Is there a gap in a qutrit chain with the moves 01 ↔ 20, 02 ↔ 10 and 12 ↔ 21?

Each site of an infinite chain has the states |0⟩, |1⟩, |2⟩, and H = Σhᵢ, where hᵢ acts on 2 consecutive sites as P₁ + 2P₂ + 2P₃ + 2P₄, with orthogonal projectors on
P₁: |01⟩ − 2|20⟩
P₂: |02⟩ − |10⟩
P₃: 2|12⟩ − 3|21⟩
P₄: the span of |11⟩, |22⟩
Bound Δ, the infimum of the positive spectrum over all finite defects and domain walls between zero-energy states.

All bounds are rounded outwards (lower ones down, upper ones up). The percentage width comes from the printed bounds, as does the percentage after “at least”, which is rounded down.

The moves conserve the count N(1) + N(2). Up to period 3, the repeating pattern on which no term acts is 0.

Upper bounds. H maps a finite defect in such patterns only to other shapes and positions of it, and any positive level among these is at least Δ (z is the Bloch phase per step, tried at ±1). A search of hundreds of defects for low levels gave this example:
- …000 1 000… and …000 2 000… form a closed class, which travels in steps of 2. On it 5H = [[6,−2−5z⁻¹], [−2−5z,9]]. At z = 1 the lowest level is (15 − √205)/10 ≤ 0.0682179.

On 3 sites, h₁+h₂ splits the strings on which it acts into connected classes:
001 020 100: [[1,−2,0], [−2,9,−5], [0,−5,5]]/5, characteristic polynomial x(5x² − 15x + 6), eigenvalues 0, (15 − √105)/10, (15 + √105)/10
002 010 200: [[5,−5,0], [−5,6,−2], [0,−2,4]]/5, characteristic polynomial x(5x² − 15x + 9), eigenvalues 0, (15 − 3√5)/10, (15 + 3√5)/10
011 201 220: [[11,−2,0], [−2,5,−2], [0,−2,14]]/5, characteristic polynomial 25x³ − 150x² + 271x − 134, eigenvalues 0.805, 2.30, 2.90
012 021 101 120 202 210: [[53,−60,0,0,−26,0], [−60,155,−65,0,0,0], [0,−65,78,−26,0,0], [0,0,−26,92,0,−60], [−26,0,0,0,117,−65], [0,0,0,−60,−65,155]]/65, characteristic polynomial 169x⁶ − 1690x⁵ + 6188x⁴ − 10153x³ + 7388x² − 1954x + 16, eigenvalues 0.00846, 0.648, 0.860, 1.80, …
022 102 110: [[3,−1,0], [−1,2,−1], [0,−1,3]], eigenvalues 1, 3, 4
111 (and 1 more with this spectrum): 4
112 121 211 (and 1 more with this spectrum): [[34,−12,0], [−12,26,−12], [0,−12,44]]/13, eigenvalues 14/13, 38/13, 4

A short certificate, checked exactly, is M = 0.42{h₁,h₂} + 0.44{h₂,h₃} + 0.14{h₃,h₄} + 0.4{h₁,h₃} + 0.6{h₂,h₄} + {h₁,h₄} + ΣᵢΣ_P aᵢ(P) g(P) Pᵢ ≥ 0, where h = Σg(P) P:
projector | g | a₁, a₂, a₃, a₄ | g − Σa
P₁ | 1 | 0.13, 0.4, 0.32, 0.09 | 0.06
P₂ | 2 | 0.55, 0.85, 0.45, 0.09 | 0.06
P₃, P₄ | 2 | 0.2, 0.8, 0.7, 0.24 | 0.06
The anticommutators have total weight 1 at each distance up to 3, as in H², and farther terms commute and have products ≥ 0. So the translates of M add up to at most H² − 0.06H, and Δ ≥ 0.06.

Lower bounds. Let εₘ be the least nonzero level of m consecutive terms with open ends. Terms more than 1 apart commute, so their products are ≥ 0, and ‖h‖ ≤ 2. Squaring the block and adding its translates, as Knabe did, then gives Δ ≥ (mεₘ − 2)/(m − 1), which no length below makes positive. More flexibly, a semidefinite program makes Σᵢⱼhᵢhⱼ/(m − |i − j|) − γΣhᵢ/m + Y⊗1 − 1⊗Y ≥ 0 on the block, where Y acts on the excited states of m − 1 terms, within each class of strings that they connect. Over all translates Y cancels and only distant products are missing, so H² ≥ γH and Δ ≥ γ.
m | largest matrix | εₘ ≥ | in the class of | unknowns in Y | γ | seconds
2 | 6 | 0.00845 | 012 | 5 | fails (≈ −1.5) | 0.03
3 | 12 | 0.00820 | 0012 | 53 | 0.0682178 | 0.08
4 | 30 | 0.00773 | 00012 | – | not run | 0.02
5 | 90 | 0.00746 | 000012 | – | not run | 0.06
6 | 210 | 0.00730 | 0000012 | – | not run | 0.2

What mattered at m = 3. Each version of that inequality is limited by a worst block state (uncertified), whose products at distance 0, 1, … add up to about the best γ, in units of its energy. With Y = 0 it has 8, 55, 37% of its energy on successive terms, whereas Y forces equal shares.
version | % of its energy in the leading parts of h | products by distance | γ
Y = 0 | P₃: 40, P₁: 31, P₂: 29 | 1.696, −2.568, 0.273 | none
no products beyond distance 1 | P₁: 60, P₂: 29, P₃: 11 | 1.4000, −1.3481 | 0.0519
full | P₁: 67, P₂: 33 | 1.3254, −1.2572, ≈0 | 0.0682178

So 0.0682178 ≤ Δ ≤ 0.0682179, a width of under 0.001% of the upper bound. The level ε₆ ≤ 0.00731, with <1, 1, 2, 11, 54, 32% of its energy on successive terms, lies at least 89% below Δ: the ends put it inside the bulk gap.